Raising a lower bound for paired electrons, a few operators at a time: 4 electrons in 4 orbitals of iminoborane with its B–N–H4 angle at 75°

Iminoborane (BH₂N, SMILES B=N), with its B–N–H4 angle set to 75°. It lies in the xy plane. Bond lengths in Å: B–N 1.24. We keep 4 electrons in 4 localized RHF/cc-pVDZ orbitals, and freeze the other 10. Filled in the mean field: 1 = sp(N), 2 = πz(B–N). Empty: 3 = π*(B–N), 4 = πz*(B–N).

We keep only the states in which every orbital is empty or holds a pair (seniority zero), so that each orbital is a pseudospin. Let b_p remove the pair from orbital p, and n_p = b_p†b_p. Operators on different orbitals commute, b_p b_p = 0 and b_p b_p† = 1 − n_p. Then H = Σ ε_p n_p + Σ_(p<q) [V_pq n_p n_q + K_pq (b_p†b_q + b_q†b_p)], where ε is the energy of a pair, V the repulsion of two pairs and K the exchange integral. It is defined by these rounded values, in millihartree, and any others are zero.
ε1 = −3746, ε2 = −3308, ε3 = −1998, ε4 = −2255
V12 = 1924, V13 = 1375, V14 = 1668, V23 = 1545, V24 = 1602, V34 = 1636
K12 = 39, K13 = 31, K14 = 38, K23 = 10, K24 = 125, K34 = 19

E₀ is the lowest energy of this H for 2 pairs. Leaving out states can only raise the energy, so a lower bound for this H is not one for the whole active space. ⟨H⟩ is linear in the moments, the expectation values of normal-ordered products. As H is real, we can take the state to be real, so that a product and its adjoint have the same moment. Minimizing ⟨H⟩ over all values of the moments that meet a chosen set of necessary conditions is a semidefinite program, and gives a lower bound (the moment or sum-of-squares hierarchy, or bootstrap).

The conditions that we impose are:
- Products of occupations have the moments of some probability distribution over determinants with 2 pairs. Any other moment has the box bounds ±0.5.
- The square O†O has ⟨O†O⟩ ≥ 0 for every real combination O of the operators in a chosen basis, so that their moment matrix ⟨A†B⟩ is positive semidefinite. The basis can hold products of b, b† and n on up to two orbitals. The matrix has a block for each change in the number of pairs: b (with nb), b† (with nb†), b†b (with 1, n and nn), bb and b†b†. A moment enters the program when it first appears in H or in a condition, so a larger basis can bring new unknowns. So we test a candidate on the known part of its matrix, leaving out the operators whose products with it are new moments.

This H is small enough to diagonalize, so we do that first. To make a trial state, we take the main kets of the exact lowest state, and optimize and round their amplitudes. This trial state, which we don't normalize, gives an upper bound. Its kets list the orbitals that hold a pair.
ψ = 100|1 2⟩ − 15|1 4⟩ − 3|2 4⟩ − 2|2 3⟩
Its energy is U ≈ −5150.623, and its correlation energy, counted from its first ket, is 21. The orbitals hold 2.00, 1.96, 0.00 and 0.05 electrons, each rounded separately. By the gap we mean U minus the lower bound, and by a gain or loss a rise or fall of the lower bound. We also use E₀ to judge our progress and decide when to stop.

We start with an empty basis. The bound is then −5392.0.

At each step we look for single operators or small groups that would rule out the current minimizer, and shortlist them, mainly by cheap estimates that use ψ. We try each candidate by solving again, and keep the one that raises the bound most per operator. Those that we show or work through are picked afterwards: the winner, and a sample that favours large gains and violations. Choices are made before rounding, and ties or very near ties are broken arbitrarily. Gains, losses and computed bounds follow from the rounded gaps, so a very small gain or loss shows as zero. Moments, matrix entries, weights and other diagnostics are each rounded from unrounded values, so they can disagree in the last digits, or show as zero when small. Numbers are computed in floating point unless they are called proved. Proved bounds are rounded outwards, and the windows between them come from the printed numbers, as do percentages. By the minimizer we mean the optimal moments, taken near their analytic centre if they aren't unique.

The dual solution is a certificate: it writes ⟨H⟩ as the bound plus nonnegative terms, such as weighted squares. A term's slack is its value in ψ, so the slacks add up to the gap and show where the bound, or ψ, falls short. In a tight certificate, an operator's square can therefore have a large weight only if the operator nearly annihilates ψ. A certificate's split into squares isn't unique, so squares that we quote in different places can come from different splits.

Step 1. The gap is 241.4. We try 22 candidates, and show 11.
(a) The minimizer has ⟨b2†b4⟩ = −0.5 (−0.15 in ψ; coefficient 250 in ⟨H⟩, counting every term with this moment), ⟨n2⟩ = 1, ⟨n4⟩ = 0 and ⟨n2n4⟩ = 0. For O = n4b2† + 0.4 n2b4†,
⟨O†O⟩ = [⟨n4⟩ − ⟨n2n4⟩] + 0.16[⟨n2⟩ − ⟨n2n4⟩] + 0.8⟨b2†b4⟩ = 0.00 + 0.16 − 0.40 = −0.24, against 0.061 in ψ.
Adding n2b4† and n4b2† would constrain ⟨b2†b4⟩, whose box-bound term has slack 88. They gain 105.9.
(b) The minimizer has ⟨b1†b2⟩ = −0.5 (0.00 in ψ; coefficient 78 in ⟨H⟩), ⟨b1†b4⟩ = −0.5 (−0.03 in ψ; coefficient 76 in ⟨H⟩) and ⟨n1⟩ = 1. For O = b1† + b2† + 0.6 b4†,
⟨O†O⟩ = [1 − ⟨n1⟩] + [1 − ⟨n2⟩] + 0.36[1 − ⟨n4⟩] + 2⟨b1†b2⟩ + 1.2⟨b1†b4⟩ + 1.2⟨b2†b4⟩ = 0.00 + 0.00 + 0.36 − 1.00 − 0.60 − 0.60 = −1.84, against 0.17 in ψ.
Adding b1†, b2† and b4† would constrain ⟨b2†b4⟩, ⟨b1†b2⟩ and ⟨b1†b4⟩, whose box-bound terms have slack 88 + 39 + 36 = 163. They gain 180.7.
(c) For O = b2†b4 + 0.4 n2,
⟨O†O⟩ = [⟨n4⟩ − ⟨n2n4⟩] + 0.16⟨n2⟩ + 0.8⟨b2†b4⟩ = 0.00 + 0.16 − 0.40 = −0.24, against 0.061 in ψ.
Adding n2 and b2†b4 would constrain ⟨b2†b4⟩, whose box-bound term has slack 88. They gain 105.9.
Gains from other candidates: the constant, b2†b4 and b4†b3 → 124.4; b4†b2 and n4 → 105.9; b4†b3 and n4 → 19.0; b1, b3 and b4 → 85.0; b2, b3 and b4 → 134.8; b2 and b4 → 105.9; b2†, b3† and b4† → 116.0; b4† and n4b2† → 105.9.
We keep b1†, b2† and b4†. To see why b2† and b4† go together, note that b2†|1 4⟩ = b4†|1 2⟩. These kets have amplitudes −15 and 100 in ψ, so they cancel in b2† + 0.15 b4†. Its square averages to 0.00001 in ψ, against 0.022 for b2† alone. The new certificate has b4† in the square of b2† + 0.3 b1† + 0.17 b4†, with weight 731, and its cross terms with b4† supply all of the coefficient 250 of ⟨b2†b4⟩ in ⟨H⟩.

Step 2. The gap is 60.7. We try 22 candidates, and show 10.
(a) The minimizer has ⟨b1†b3⟩ = −0.5 (−0.02 in ψ; coefficient 62 in ⟨H⟩), ⟨b2†b3⟩ = −0.5 (0.00 in ψ; coefficient 20 in ⟨H⟩), ⟨n1⟩ = 1.00, ⟨n2⟩ = 0.97, ⟨n3⟩ = 0.03 and ⟨b1†b2⟩ = 0.00. For O = b1† + 0.9 b2† + 0.7 b3†,
⟨O†O⟩ = [1 − ⟨n1⟩] + 0.81[1 − ⟨n2⟩] + 0.49[1 − ⟨n3⟩] + 1.8⟨b1†b2⟩ + 1.4⟨b1†b3⟩ + 1.26⟨b2†b3⟩ = 0.00 + 0.02 + 0.48 + 0.00 − 0.70 − 0.63 = −0.83, against 0.49 in ψ.
Adding b3† would constrain ⟨b1†b3⟩, ⟨b3†b4⟩ and ⟨b2†b3⟩, whose box-bound terms have slack 30 + 19 + 10 = 59. It gains 42.5.
(b) The minimizer has ⟨b3†b4⟩ = −0.5 (0.00 in ψ; coefficient 38 in ⟨H⟩), ⟨n4⟩ = 0.00 and ⟨n3n4⟩ = 0. For O = n3b4† + 0.9 n4b3† + 0.3 b3†,
⟨O†O⟩ = [⟨n3⟩ − ⟨n3n4⟩] + 0.81[⟨n4⟩ − ⟨n3n4⟩] + 0.09[1 − ⟨n3⟩] + 2.4⟨b3†b4⟩ + 0.54[⟨n4⟩ − ⟨n3n4⟩] = 0.03 + 0.00 + 0.09 − 1.20 + 0.00 = −1.08, against 0.12 in ψ.
Adding b3†, n3b4† and n4b3† would bring in 4 new moments, and constrain ⟨b1†b3⟩, ⟨b3†b4⟩ and ⟨b2†b3⟩, whose box-bound terms have slack 30 + 19 + 10 = 59. They gain 58.9, and separately they gain 42.5, 0.0 and 14.2.
Gains from other candidates: the constant, b1†b3 and b3†b4 → 45.1; the constant, b3†b1 and b4†b3 → 13.3; b4†b3 and n4 → 18.8; b1, b2 and b3 → 29.0; b1, b3 and b4 → 38.8; b2, b3 and b4 → 29.9; n1b3† → 29.3; n3b4† and n4b3† → 18.8.
We keep b3†.

In tables, O combines the new operators, and perhaps some already in the basis, so that its square has a negative average at the minimizer.

Step 3. The gap is 18.19. We try 22 candidates, and show 9.
Terms with most slack, taking at most one from each block: 33(0.5 + ⟨b3†b4⟩) has 16.6.
The minimizer has ⟨b3†b4⟩ = −0.5 (0.00 in ψ; coefficient 38 in ⟨H⟩), ⟨n3⟩ = 0.02, ⟨n4⟩ = 0.00 and ⟨n3n4⟩ = 0. For O = b3†b4 + 0.9 b4†b3 + 0.7,
⟨O†O⟩ = [⟨n4⟩ − ⟨n3n4⟩] + 0.81[⟨n3⟩ − ⟨n3n4⟩] + 0.49 + 2.66⟨b3†b4⟩ = 0.00 + 0.02 + 0.49 − 1.33 = −0.82, against 0.51 in ψ.
Adding the constant, b3†b4 and b4†b3 would constrain ⟨b3†b4⟩, whose box-bound term has slack 16.6. They gain 14.38.
Other candidates:
add | O | ⟨O†O⟩ | in ψ | gain
1, b2†b4, b4†b3 | b4†b3 + 0.4 b2†b4 + 0.5 | −0.29 | 0.20 | 17.82
n3, b3†b4 | n3 + b3†b4 | −1.0 | 0.02 | 16.35
b4†b3, n4 | b4†b3 + n4 | −1.0 | 0.02 | 16.35
b3, b4 | b3 + b4 | −1.0 | 0.02 | 16.35
n4b2† | n4b2† + 0.2 b4† | −0.023 | 0.0025 | 1.26
n3b4† | n3b4† + 0.4 b3† | −0.22 | 0.16 | 10.97
n3b4†, n4b3† | n3b4† + n4b3† | −1.0 | 0.02 | 16.35
n4b3† | n4b3† + 0.4 b4† | −0.24 | 0.18 | 12.62
We keep n4b3†.

Step 4. The gap is 5.57. We try 22 candidates, and show 9.
Terms with most slack: the square of n4b3† + 0.59 b2† + 0.28 b4† + 0.13 b1† + … with weight 91 has 5.2.
The minimizer has ⟨b3†b4⟩ = −0.17 (0.00 in ψ; coefficient 38 in ⟨H⟩), ⟨n3⟩ = 0, ⟨n4⟩ = 0.03 and ⟨n3n4⟩ = 0. For O = n3b4† + 0.9 n4b3†,
⟨O†O⟩ = [⟨n3⟩ − ⟨n3n4⟩] + 0.81[⟨n4⟩ − ⟨n3n4⟩] + 1.8⟨b3†b4⟩ = 0.00 + 0.02 − 0.31 = −0.29, against 0.020 in ψ.
Adding n3b4† would bring in the new moments ⟨n3b1†b4⟩ and ⟨n3b2†b4⟩. It gains 3.73.
Other candidates:
add | O | ⟨O†O⟩ | in ψ | gain
b2†b3, b4†b2, n4 | b2†b3 − n4 − 0.2 b4†b2 | −0.054 | 0.0033 | 4.60
b2†b3, n4 | b2†b3 − 0.6 n4 | −0.023 | 0.0082 | 1.65
b4†b3, n4 | b4†b3 + 0.9 n4 | −0.28 | 0.020 | 3.73
b3, n4b2 | b3 − n4b2 | −0.055 | 0.0013 | 2.52
n4b2, n4b3 | n4b2 − n4b3 | −0.055 | 0.0009 | 3.89
n2b3† | n4b3† − 0.8 b2† − 0.6 b3† + 0.6 n2b3† | −0.022 | 0.018 | 2.52
n3b2† | n3b2† − 0.6 n4b3† | −0.023 | 0.0082 | 1.66
b2b4, b3b4 | b2b4 − b3b4 | −0.055 | 0.0009 | 3.89
We keep n3b4†.

Step 5. The gap is 1.844. We try 22 candidates, and show 8.
Terms with most slack: the square of n4b3† + 0.56 b1† + 0.29 b2† + 0.27 n3b4† + … with weight 60 has 1.44.
The minimizer has ⟨n3⟩ = 0.026 (0.000 in ψ), ⟨n2⟩ = 0.973, ⟨n4⟩ = 0.00, ⟨n2n3⟩ = 0, ⟨n3n4⟩ = 0, ⟨b2†b4⟩ = −0.163 and ⟨n3b2†b4⟩ = −0.004. For O = b2†b3† + 0.2 b3†b4†,
⟨O†O⟩ = [1 − ⟨n2⟩ − ⟨n3⟩ + ⟨n2n3⟩] + 0.04[1 − ⟨n3⟩ − ⟨n4⟩ + ⟨n3n4⟩] + 0.4[⟨b2†b4⟩ − ⟨n3b2†b4⟩] = 0.001 + 0.039 − 0.064 = −0.024, against 0.0024 in ψ.
Adding b2†b3† and b3†b4† gains 1.495.
Other candidates:
add | O | ⟨O†O⟩ | in ψ | gain
n2, b2†b4 | b2†b4 + 0.2 n2 | −0.026 | 0.0025 | 1.488
b4†b1, b4†b3, n4 | n4 + 0.3 b4†b3 + 0.04 b4†b1 | −0.0012 | 0.022 | 0.070
b1, b3, b4 | b4 + 0.3 b3 + 0.04 b1 | −0.0012 | 0.022 | 0.070
b2, b4 | b4 + 0.2 b2 | −0.024 | 0.0034 | 1.277
b4, n3b2 | n3b2 + 0.8 b4 | −0.0055 | 0.015 | 0.298
n4b2† | n4b2† + 0.2 b4† | −0.025 | 0.0025 | 1.495
n3b2† | b2† − 0.6 n3b2† + 0.2 b4† | −0.020 | 0.0025 | 1.495
We keep n4b2†. Note that n4b2†|1 4⟩ = b4†|1 2⟩. These kets have amplitudes −15 and 100 in ψ, so they cancel in n4b2† + 0.15 b4†. Its square averages to 0.00001 in ψ, against 0.022 for n4b2† alone. The new certificate has n4b2† in the square of n4b2† − 0.42 b2† + 0.09 b4† + …, with weight 1404, and its cross terms with n4b2† supply all of the coefficient 250 of ⟨b2†b4⟩ in ⟨H⟩.

Step 6. The gap is 0.349. We try 22 candidates, and show 14.
Terms with most slack: the square of b1† + 0.91 b2† − 0.75 n4b2† + 0.24 n3b4† + … with weight 396 has 0.19.
(a) The minimizer has ⟨b3†b4⟩ = −0.0023 (0.0006 in ψ; coefficient 38 in ⟨H⟩) and ⟨b1†b3⟩ = −0.026 (−0.020 in ψ; coefficient 62 in ⟨H⟩). For A = n3, B = b3†b4 and C = b3†b1,
⟨A†A⟩ = ⟨n3⟩ = 0.0002
⟨A†B⟩ = ⟨b3†b4⟩ = −0.0023, ⟨B†B⟩ = ⟨n4⟩ − ⟨n3n4⟩ = 0.02
⟨A†C⟩ = ⟨b1†b3⟩ = −0.026, ⟨B†C⟩ = ⟨b1†b4⟩ − ⟨n3b1†b4⟩ = −0.03, ⟨C†C⟩ = ⟨n1⟩ − ⟨n1n3⟩ = 1.00
So O = A + 0.1B + 0.03C has ⟨O†O⟩ = −0.00090, against 0.00029 in ψ.
Adding b3†b1, n3 and b3†b4 gains 0.123.
(b) The minimizer has ⟨b1†b3⟩ = −0.026 (−0.020 in ψ; coefficient 62 in ⟨H⟩) and ⟨n1n3⟩ = 0.00023 (0.00000 in ψ). For A = b1†b3 and B = 1,
⟨A†A⟩ = ⟨n3⟩ − ⟨n1n3⟩ = 0
⟨A†B⟩ = ⟨b1†b3⟩ = −0.026, ⟨B†B⟩ = 1
So O = A + 0.03B has ⟨O†O⟩ = −0.00066, against 0.00012 in ψ.
Adding the constant and b1†b3 gains 0.038.
(c) The minimizer has ⟨b3†b4⟩ = −0.0023 (0.0006 in ψ; coefficient 38 in ⟨H⟩) and ⟨b2†b3⟩ = −0.015 (0.000 in ψ; coefficient 20 in ⟨H⟩). For A = b4†b3, B = n4 and C = b4†b2,
⟨A†A⟩ = ⟨n3⟩ − ⟨n3n4⟩ = 0.0002
⟨A†B⟩ = ⟨b3†b4⟩ = −0.0023, ⟨B†B⟩ = ⟨n4⟩ = 0.024
⟨A†C⟩ = ⟨b2†b3⟩ − ⟨n4b2†b3⟩ = −0.015, ⟨B†C⟩ = ⟨b2†b4⟩ = −0.148, ⟨C†C⟩ = ⟨n2⟩ − ⟨n2n4⟩ = 0.98
So O = A + 0.9B + 0.14C has ⟨O†O⟩ = −0.0068, against 0.0022 in ψ.
Adding b4†b2, b4†b3 and n4 gains 0.116.
Gains from other candidates: n1 and b1†b3 → 0.038; b3†b1, n3 and n1n3 → 0.038; b3†b2, n3 and b3†b4 → 0.119; b4†b1, b4†b3 and n4 → 0.121; b1, b2 and b3 → 0.037; b1 and b3 → 0.021; b1, b3 and b4 → 0.123; b2, b3 and b4 → 0.119; n3b1† → 0.038; n4b1† → 0.037; b1†b4† and b3†b4† → 0.037.
We keep b3†b1, n3 and b3†b4. Note that n3|2 3⟩ = b3†b1|1 2⟩. These kets have amplitudes −2 and 100 in ψ, so they cancel in n3 + 0.02 b3†b1. Its square averages to 0.0000088 in ψ, against 0.00039 for n3 alone. The new certificate has b3†b1 in the square of n3 + 0.09 b3†b4 + 0.024 b3†b1, with weight 182.

Step 7. The gap is 0.226. We try 22 candidates, and show 4.
Slack in each block or other part of the certificate, leaving out any that rounds to zero: b†b 0.037, b† 0.189.
Terms with most slack: the square of b2† − 0.98 n4b2† + 0.38 b1† + … with weight 554 has 0.15; the square of n3 + 0.09 b3†b4 + … with weight 182 has 0.037.
add | O | ⟨O†O⟩ | in ψ | gain
b3†b2 | n3 + 0.9 b3†b4 + 0.16 b3†b2 | −0.0058 | 0.0028 | 0.067
b4†b2, b4†b3, n4 | b4†b3 + n4 + 0.2 b4†b2 | −0.0055 | 0.0049 | 0.065
b2, b3, b4 | b3 + 0.9 b4 + 0.16 b2 | −0.0058 | 0.0028 | 0.067
n3b1† | n3b1† + 0.02 b3† | −0.000048 | 0.0000091 | 0.001
We keep b3†b2. Note that b3†b4|1 4⟩ = b3†b2|1 2⟩. These kets have amplitudes −15 and 100 in ψ, so they cancel in b3†b4 + 0.15 b3†b2. Its square averages to 0.00090 in ψ, against 0.023 for b3†b4 alone. The new certificate has b3†b2 in the square of n3 + 0.7 b3†b4 + 0.12 b3†b2, with weight 28, and its cross terms with b3†b2 supply 6.6 of the coefficient 20 of ⟨b2†b3⟩ in ⟨H⟩.

With 11 operators added, the bound is −5150.782 and the gap is 0.159. We stop here, because little is left to gain in this way.

Gains from completing one block: b†b → 0.065; b → 0.065; b† → 0.065; bb → 0.065; b†b† → 0.058.
Putting every allowed operator into the basis would leave a gap of 0.094.

To see which of the first 6 choices still matter, we take each out of the final basis in turn:
operators | gain when added | loss if removed now
b1†, b2†, b4† | 180.7 | 78.7
b3† | 42.5 | 1.561
n4b3† | 12.62 | 0.001
n3b4† | 3.73 | 0.169
n4b2† | 1.495 | 0.161
b3†b1, n3, b3†b4 | 0.123 | 0.190

A cheaper search takes the candidate with the highest score per operator at each step, without trying the others. Let −v be the lowest eigenvalue that the candidate's block would have at the minimizer, and s the average in ψ of that eigenvector's square. From the same start, each score picks up to 11 operators, and stops sooner if it finds no candidate that fits. These are its picks, and the gap after each:
By the violation v: b1, b3 and b4 → 156.4; b2 → 34.4; b1† and b2† → 1.597; b4† → 0.684; b3† → 0.247; n4b2† → 0.103; n4b2 and n4b3 → 0.095.
By the relative violation v/(v + s): n3 and b3†b4 → 222.4; b3†b1 → 192.6; b1†b4 → 156.4; n1 → 155.8; b1†b3 → 155.3; b3†b2 → 145.4; b2†b3 → 144.9; b4†b3 → 33.8; the constant → 33.4; b2†b1 → 0.814.
By their product v²/(v + s): n3 and b3†b4 → 222.4; b1† and b2† → 183.4; b4† → 41.9; b3† → 1.844; n4b2† → 0.350; b4†b2, b4†b3 and n4 → 0.276; b2†b3 → 0.232.
The search above left 0.159 after 11 operators.

For a proof in whole numbers, we take the conditions that we chose, and leave out operators or split blocks wherever that loses little. We then search for whole numbers near their sum-of-squares certificate for 20⟨H⟩, by lattice reduction and simulated annealing. Each Gram matrix Z below is given by its lower triangle. It is positive semidefinite, since in Gaussian elimination every pivot is positive, and so Σ Z_AB ⟨A†B⟩ ≥ 0.

n3: 3550
b3†b4: 346 395
b3†b2: 76 62 10
b3†b1: 76 −3 0 2
Pivots: 3550, 361, 0.12, 0.05

b1†: 23138
b2†: 780 9754
n4b2†: 0 −1591 9366
b4†: 763 1265 1173 391
n3b4†: −3 −83 145 7 325
b3†: 544 124 0 34 0 14
Pivots: 23138, 9728, 9106, 0.12, 283, 0.03

Subtract the averages of all these from 20⟨H⟩. For example, these coefficients of 20⟨H⟩ split as follows:
⟨b1†b2⟩: 1560 = 1560 (b†)
⟨b1†b3⟩: 1240 = 152 (b†b) + 1088 (b†)
⟨b1†b4⟩: 1520 = −6 (b†b) + 1526 (b†)
⟨b2†b4⟩: 5000 = 124 (b†b) + 4876 (b†)
⟨b3†b4⟩: 760 = 692 (b†b) + 68 (b†)
The part of the remainder that has only occupations is −33297 − 51784⟨n1⟩ − 56416⟨n2⟩ − 43835⟨n3⟩ − 51288⟨n4⟩ + 38480⟨n1n2⟩ + 27502⟨n1n3⟩ + 33360⟨n1n4⟩ + 30910⟨n2n3⟩ + 38224⟨n2n4⟩ + 33454⟨n3n4⟩.
Its values on determinants are −103017 on n1n2, −103009 on n1n4, −102777 on n2n4, −102638 on n2n3, −101414 on n1n3 and −94966 on n3n4.
Every other moment cancels.
So E₀ ≥ −103017/20. The computed bound was −5150.782, so this shorter proof gives up 0.068.

With the trial state, we have proved −5150.850 ≤ E₀ ≤ −5150.623, a window of 0.227, or 1.1% of ψ's correlation energy. Our earlier diagonalization gave E₀ ≈ −5150.717, so the lower bound is off by 0.133 and the upper by 0.094.